Moment hierarchy for the mixed-field Ising antiferromagnet on the diamond-decorated square lattice, J = (1, 1), g = 2, h = 1.5

Spins 1/2 with Pauli matrices X, Y, Z sit on the infinite square lattice with every bond replaced by a bonded pair of sites, each joined to both its ends. Its 2D cell has five sites (A, B1 to B4), and B1(0,−1) is B1 shifted by (0,−1) cells. Each cell's ten bonds form two symmetry classes:
class 1, J₁ = 1: A–B1, A–B1(0,−1), A–B2, A–B2(0,−1), A–B3, A–B3(1,0), A–B4, A–B4(1,0) (making a connected net)
class 2, J₂ = 1: B1–B2, B3–B4 (making dimers)
H = Σ J ZᵢZⱼ − h Σ Xᵢ − g Σ Zᵢ counts each bond once, with g = 2 and h = 1.5. Bound the ground-state energy per site, e.

Bounds and proved ranges are rounded outwards (lower ends down, upper ends up). Gaps and percentages come from the printed numbers.

Let z₁, z₂ be the means of ⟨ZZ⟩ over each class, x(A), x(B) those of ⟨X⟩ over each letter's sites and m(A), m(B) those of ⟨Z⟩ over each letter's sites. Then e = 1.6 z₁ + 0.4 z₂ − 0.3 x(A) − 1.2 x(B) − 0.4 m(A) − 1.6 m(B). Squares give a first bound. Products are symmetrized, so that anticommuting strings cancel, and a string outside H is bounded by ±1.
Call A site 0 and B1, B2, B3, B4, B1(0,−1), B2(0,−1), B3(1,0), B4(1,0) sites 1 to 8, with T₁ = Z₀Z₁+Z₀Z₂+Z₀Z₃+Z₀Z₄+Z₀Z₅+Z₀Z₆+Z₀Z₇+Z₀Z₈, T₂ = X₀ and T₃ = Z₀. For V = −2.06 − 0.12 T₁ + T₂ − 0.93 T₃,
  0 ≤ V² = 4.2436 + 0.4944 T₁ − 4.12 T₂ + 3.8316 T₃ + 0.0144 T₁² − 0.24 T₁T₂ + 0.2232 T₁T₃ + T₂² − 1.86 T₂T₃ + 0.8649 T₃².
On average T₁ = 8z₁, T₂ = x(A), T₃ = m(A), T₁² ≤ 56 + 8z₂, T₁T₂ = 0, T₁T₃ = 8m(B), T₂² = 1, T₂T₃ = 0 and T₃² = 1, so 3.9552 z₁ + 0.1152 z₂ − 4.12 x(A) + 3.8316 m(A) + 1.7856 m(B) ≥ −6.9149.
Call B1 site 0 and A, A(0,1), B2 sites 1 to 3, with T₁ = Z₀Z₁+Z₀Z₂, T₂ = Z₀Z₃, T₃ = X₀ and T₄ = Z₀. For V = −1.67 − 0.38 T₁ − 0.26 T₂ + 0.8 T₃ + T₄,
  0 ≤ V² = 2.7889 + 1.2692 T₁ + 0.8684 T₂ − 2.672 T₃ − 3.34 T₄ + 0.1444 T₁² + 0.1976 T₁T₂ − 0.608 T₁T₃ − 0.76 T₁T₄ + 0.0676 T₂² − 0.416 T₂T₃ − 0.52 T₂T₄ + 0.64 T₃² + 1.6 T₃T₄ + T₄².
On average T₁ = 2z₁, T₂ = z₂, T₃ = x(B), T₄ = m(B), T₁² ≤ 4, T₁T₂ = 2z₁, T₁T₃ = 0, T₁T₄ = 2m(A), T₂² = 1, T₂T₃ = 0, T₂T₄ = m(B), T₃² = 1, T₃T₄ = 0 and T₄² = 1, so 2.9336 z₁ + 0.8684 z₂ − 2.672 x(B) − 1.52 m(A) − 3.86 m(B) ≥ −5.0741.
Multiplying by 0.07229 and 0.4479 and adding gives e ≥ −2.77257 + R, with the remainder R = 0.00012 z₁ + 0.00272 z₂ − 0.00217 x(A) − 0.00322 x(B) + 0.00383 m(A) − 0.00019 m(B) (rounded away from zero). Since z₁ ≥ −1, z₂ ≥ −1, x(A) ≤ 1, x(B) ≤ 1, m(A) ≥ −1 and m(B) ≤ 1, R ≥ −0.01225. So e ≥ −2.7849.

Any state bounds e from above. These repeat a unit along the given cell vectors, perhaps with commuting or disjoint gates on top, so that interval arithmetic can evaluate them on the infinite lattice.
optimized unit | repeated by | e ≤
five unentangled spins | (1,0) (0,1) | −2.7215
five spins with 10 commuting gates exp(−iθSᶻSᶻ), one a bond, in local axes | (1,0) (0,1) | −2.7243
one 15-site cluster | (1,0) (0,3) | −2.7237
one 15-site cluster joined by three 4-site gates | (1,0) (0,3) | −2.7243

The matrix ⟨P†Q⟩ over any list of operators is positive semidefinite in every state. A ground state averaged over symmetries keeps its energy, so entries can be equated under translations and 16 point operations, and many vanish or coincide by spin symmetries and time reversal. Optimizing over the remaining entries, or moments, is a semidefinite program, whose dual certificate is verified in interval arithmetic. Lists are centred on A and B1, with 1 included, and reach is the sum of an operator's sites' distances from the centre, in bonds. For example, with A, B1, B2, B3 as sites 0 to 3, the matrix's real part includes
P \ Q | Z₀ | Z₁ | Z₂ | Z₃ | iY₀
Z₀ | 1 | z₁ | z₁ | z₁ | x(A)
Z₁ | z₁ | 1 | z₂ | ⟨Z₁Z₃⟩ | 0
Z₂ | z₁ | z₂ | 1 | ⟨Z₂Z₃⟩ | 0
Z₃ | z₁ | ⟨Z₁Z₃⟩ | ⟨Z₂Z₃⟩ | 1 | 0
iY₀ | x(A) | 0 | 0 | 0 | 1

rung | operators added (how many at each centre) | moments | e ≥ | relative gap to −2.7243 | seconds
1 | X, Y, Z to reach 1 (27+12); H's own bond strings to reach 1 (8+3) | 46 | −2.7254 | 0.040% | <0.1
2 | X, Y, Z to reach 4 (135+162); H's own bond strings to reach 5 (44+35) | 489 | −2.7252 | 0.033% | 1
3 | other Pauli strings on bonds to reach 2 (96+40) | 1263 | −2.7245 | 0.0073% | 4
4 | other Pauli strings on bonds to reach 3 (160+136) | 2015 | −2.7245 | 0.0073% | 8

Starting from rung 3's −2.7245, each group of operators is either dropped or extended by one shell, and the extensions' gains were used to choose rung 4:
operators | e ≥ if dropped | next reach (how many) | moments | e ≥ if extended
X, Y, Z | −2.7246 | 5 (255+192) | 1716 | −2.7245
H's own bond strings | −2.7245 | 6 (56+35) | 1319 | −2.7245
other Pauli strings on bonds | −2.7252 | 3 (160+136) | 2015 | −2.7245

Rung 3 raises the −2.7849 worked out above to −2.7245, with a separate certificate that isn't printed. So −2.7245 ≤ e ≤ −2.7243. Diagonalizing 10 sites with periods (1,1) (1,−1) gives an uncertified −2.7244. Minimizing and maximizing a mean under rung 3 and e ≤ −2.7243 bounds it too.
symmetry-averaged mean | rung 4, uncertified | best trial state | proved range
z₁ | −0.855 | −0.855 | −0.862 to −0.848
z₂ | 0.792 | 0.792 | 0.783 to 0.801
x(A) | 0.291 | 0.291 | not run
x(B) | 0.450 | 0.450 | not run
m(A) | −0.955 | −0.955 | not run
m(B) | 0.892 | 0.892 | 0.887 to 0.897
ZZ on A–A(1,0) (2 steps) | 0.912 | not run | 0.903 to 0.922
ZZ on A–B1(1,0) (3 steps) | −0.852 | not run | −0.859 to −0.845
ZZ on A–B1(0,1) (3 steps) | −0.852 | not run | −0.859 to −0.845
ZZ on A–A(1,1) (4 steps) | 0.912 | not run | not run
ZZ on A–A(2,0) (4 steps) | 0.912 | not run | not run

At other values of g, rung 3 and a state with commuting gates, its repeating unit and angles chosen afresh for each row, give these bounds, beside some of the rung's uncertified means:
g | e ≥ | e ≤ | relative gap | m(A) | m(B) | ZZ on A–A(1,0)
0.5 | −2.0211 | −2.0202 | 0.045% | −0.95 | 0.72 | 0.90
1 | −2.2325 | −2.2320 | 0.022% | −0.96 | 0.80 | 0.91
1.5 | −2.4698 | −2.4695 | 0.012% | −0.96 | 0.86 | 0.92
2.5 | −2.9912 | −2.9910 | 0.0067% | −0.95 | 0.92 | 0.90
3 | −3.2666 | −3.2665 | 0.0031% | −0.94 | 0.93 | 0.89
4 | −3.8361 | −3.8360 | 0.0026% | −0.92 | 0.95 | 0.85